Closed walks for free fermions on an infinite decorated chain of three sites per cell

Each site has one fermion mode, and the number of particles is free. H is the sum of h over all shifts of the site numbers by multiples of 3. Enclose the ground-state energy per cell, e₀, for
  (a) h = (c₁†c₂ − 2c₁†c₅ − 2c₂†c₃ − 2c₃†c₆ + h.c.)
  (b) h = (c₁†c₂ − c₁†c₅ − c₂†c₃ + c₃†c₆ + h.c.) + 2c₁†c₁
  (c) h = (−c₁†c₂ − 3c₁†c₅ − c₂†c₃ − c₃†c₆ + h.c.)
  (d) h = (−c₁†c₂ − c₁†c₅ − c₂†c₃ − c₃†c₆ + h.c.) + c₁†c₁ + c₂†c₂ − c₃†c₃

Bounds, including intermediate ones, are rounded outwards (lower ones down, upper ones up). Percentages come from the rounded numbers as printed.

(a) Let T be the one-particle matrix, with traces per cell. Filling its negative levels gives e₀ = (tr T − S)/2, with S = tr |T|. S is bounded through the traces of powers of T, which are sums over closed walks. Here tr T = 0. Applied to each site's unit vector, T, T² and T³ give the nonzero amplitudes (with × marking repeats)
  site 1: {−2, 1}, {−2 ×3, 4, 5}, {−20, −8 ×2, −2, 4 ×3, 13}
  site 2: {−2 ×2, 1}, {−2 ×2, 4 ×2, 9}, {−34, −20, −8 ×4, −2, 4 ×3, 13}
  site 3: {−2 ×3}, {−2, 4 ×5, 12}, {−40 ×2, −34, −8 ×6, 4 ×4}
Their squared norms add up to tr T² = 5 + 9 + 12 = 26, tr T⁴ = 53 + 121 + 228 = 402 and tr T⁶ = 749 + 2033 + 4804 = 7586. By Hölder's inequality, √((tr T²)³/tr T⁴) ≤ S ≤ √(n tr T²) for n sites. That is √(26³/402) ≤ S ≤ √(3·26), or 6.6122 ≤ S ≤ 8.8318.

By the rows' sums of absolute values, every level has a size x between 0 and 6. Sum over the levels a polynomial that is nonnegative there, and whose only odd power is x:
  (2x − 5)²(6 − x)(x + 11) = −4x⁴ + 339x² − 1445x + 1650, so S ≤ (−4·402 + 339·26 + 1650·3)/1445 ≤ 8.4125
  (x² − 6x + 7)²(x² + 12x + 43) = x⁶ − 51x⁴ + 1191x² − 3024x + 2107, so S ≤ (7586 − 51·402 + 1191·26 + 2107·3)/3024 ≤ 8.0592
Finally, e₀ = −S/2.

Hence −4.0296 ≤ e₀ ≤ −3.3061, a gap of 22% of the upper bound's depth below the spectrum's mean (at 0). A grid of wavevectors gives −3.861 (uncertified).

(b) Here tr T = 2. Applied to each site's unit vector, T, T² and T³ give the nonzero amplitudes
  site 1: {−1, 1, 2}, {−2, −1 ×3, 1, 2, 6}, {−8, −4 ×2, −1 ×3, 1 ×3, 8, 16}
  site 2: {−1 ×2, 1}, {−2, −1 ×4, 2, 3}, {−8, −5, −1 ×5, 1 ×3, 4, 8}
  site 3: {−1, 1 ×2}, {−1 ×3, 1 ×3, 3}, {−5, −1 ×4, 1 ×6, 5 ×2}
So tr T² = 6 + 3 + 3 = 12, tr T⁴ = 48 + 21 + 15 = 84 and tr T⁶ = 422 + 177 + 85 = 684. By Hölder's inequality, √(12³/84) ≤ S ≤ √(3·12), or 4.5355 ≤ S ≤ 6.

Now x ≤ 4:
  (x − 2)²(4 − x)(x + 8) = −x⁴ + 44x² − 144x + 128, so S ≤ (−84 + 44·12 + 128·3)/144 = 23/4 = 5.75
  (x² − 4x + 3)²(x² + 8x + 19) = x⁶ − 23x⁴ + 235x² − 384x + 171, so S ≤ (684 − 23·84 + 235·12 + 171·3)/384 = 695/128 ≤ 5.4297
  x(2x − 5)²(4 − x)(36x² + 324x + 845) = −144x⁶ + 4504x⁴ − 56325x² + 84500x, so S ≥ (144·684 − 4504·84 + 56325·12)/84500 ≥ 4.6871
Finally, e₀ = (2 − S)/2.

Hence −1.7149 ≤ e₀ ≤ −1.3435, a gap of 16% of the upper bound's depth below the spectrum's mean (at 1). A grid of wavevectors gives −1.605.

(c) Here tr T = 0. Applied to each site's unit vector, T, T² and T³ give the nonzero amplitudes
  site 1: {−3, −1}, {1, 3 ×3, 10}, {−36, −20, −9, −3 ×3, −1 ×2}
  site 2: {−3, −1 ×2}, {1 ×2, 3 ×2, 11}, {−36, −20, −13, −9, −3 ×3, −1 ×4}
  site 3: {−1 ×3}, {1 ×5, 3 ×2}, {−13, −5 ×2, −3 ×4, −1 ×6}
So tr T² = 10 + 11 + 3 = 24, tr T⁴ = 128 + 141 + 23 = 292 and tr T⁶ = 1806 + 1977 + 261 = 4044. By Hölder's inequality, √(24³/292) ≤ S ≤ √(3·24), or 6.8805 ≤ S ≤ 8.4853.

Now x ≤ 5:
  (2x − 5)²(5 − x)(x + 10) = −4x⁴ + 275x² − 1125x + 1250, so S ≤ (−4·292 + 275·24 + 1250·3)/1125 = 9182/1125 ≤ 8.1618
  (x² − 6x + 8)²(x² + 12x + 44) = x⁶ − 48x⁴ + 1200x² − 3456x + 2816, so S ≤ (4044 − 48·292 + 1200·24 + 2816·3)/3456 = 2273/288 ≤ 7.8924
Finally, e₀ = −S/2.

Hence −3.9462 ≤ e₀ ≤ −3.4402, a gap of 15% of the upper bound's depth below the spectrum's mean (at 0). A grid of wavevectors gives −3.839.

(d) Here tr T = 1. Applied to each site's unit vector, T, T² and T³ give the nonzero amplitudes
  site 1: {−1 ×2, 1}, {−2 ×2, 1 ×4, 3}, {−7 ×2, −1 ×4, 3 ×2, 7}
  site 2: {−1 ×3, 1}, {−2 ×2, 1 ×4, 4}, {−7 ×2, −6, −2 ×2, −1 ×4, 2 ×2, 8}
  site 3: {−1 ×4}, {1 ×6, 2 ×2, 4}, {−8 ×3, −6, −3 ×2, −2 ×2, −1 ×6}
So tr T² = 3 + 4 + 4 = 11, tr T⁴ = 21 + 28 + 30 = 79 and tr T⁶ = 169 + 218 + 260 = 647. By Hölder's inequality, √(11³/79) ≤ S ≤ √(3·11), or 4.1046 ≤ S ≤ 5.7446.

Now x ≤ 4:
  (2x − 3)²(4 − x)(x + 7) = −4x⁴ + 139x² − 363x + 252, so S ≤ (−4·79 + 139·11 + 252·3)/363 = 179/33 ≤ 5.4243
  (x² − 4x + 3)²(x² + 8x + 19) = x⁶ − 23x⁴ + 235x² − 384x + 171, so S ≤ (647 − 23·79 + 235·11 + 171·3)/384 = 241/48 ≤ 5.0209
  x(2x − 5)²(4 − x)(36x² + 324x + 845) = −144x⁶ + 4504x⁴ − 56325x² + 84500x, so S ≥ (144·647 − 4504·79 + 56325·11)/84500 ≥ 4.2239
Finally, e₀ = (1 − S)/2.

Hence −2.0105 ≤ e₀ ≤ −1.6119, a gap of 19% of the upper bound's depth below the spectrum's mean (at 1/2). A grid of wavevectors gives −1.880.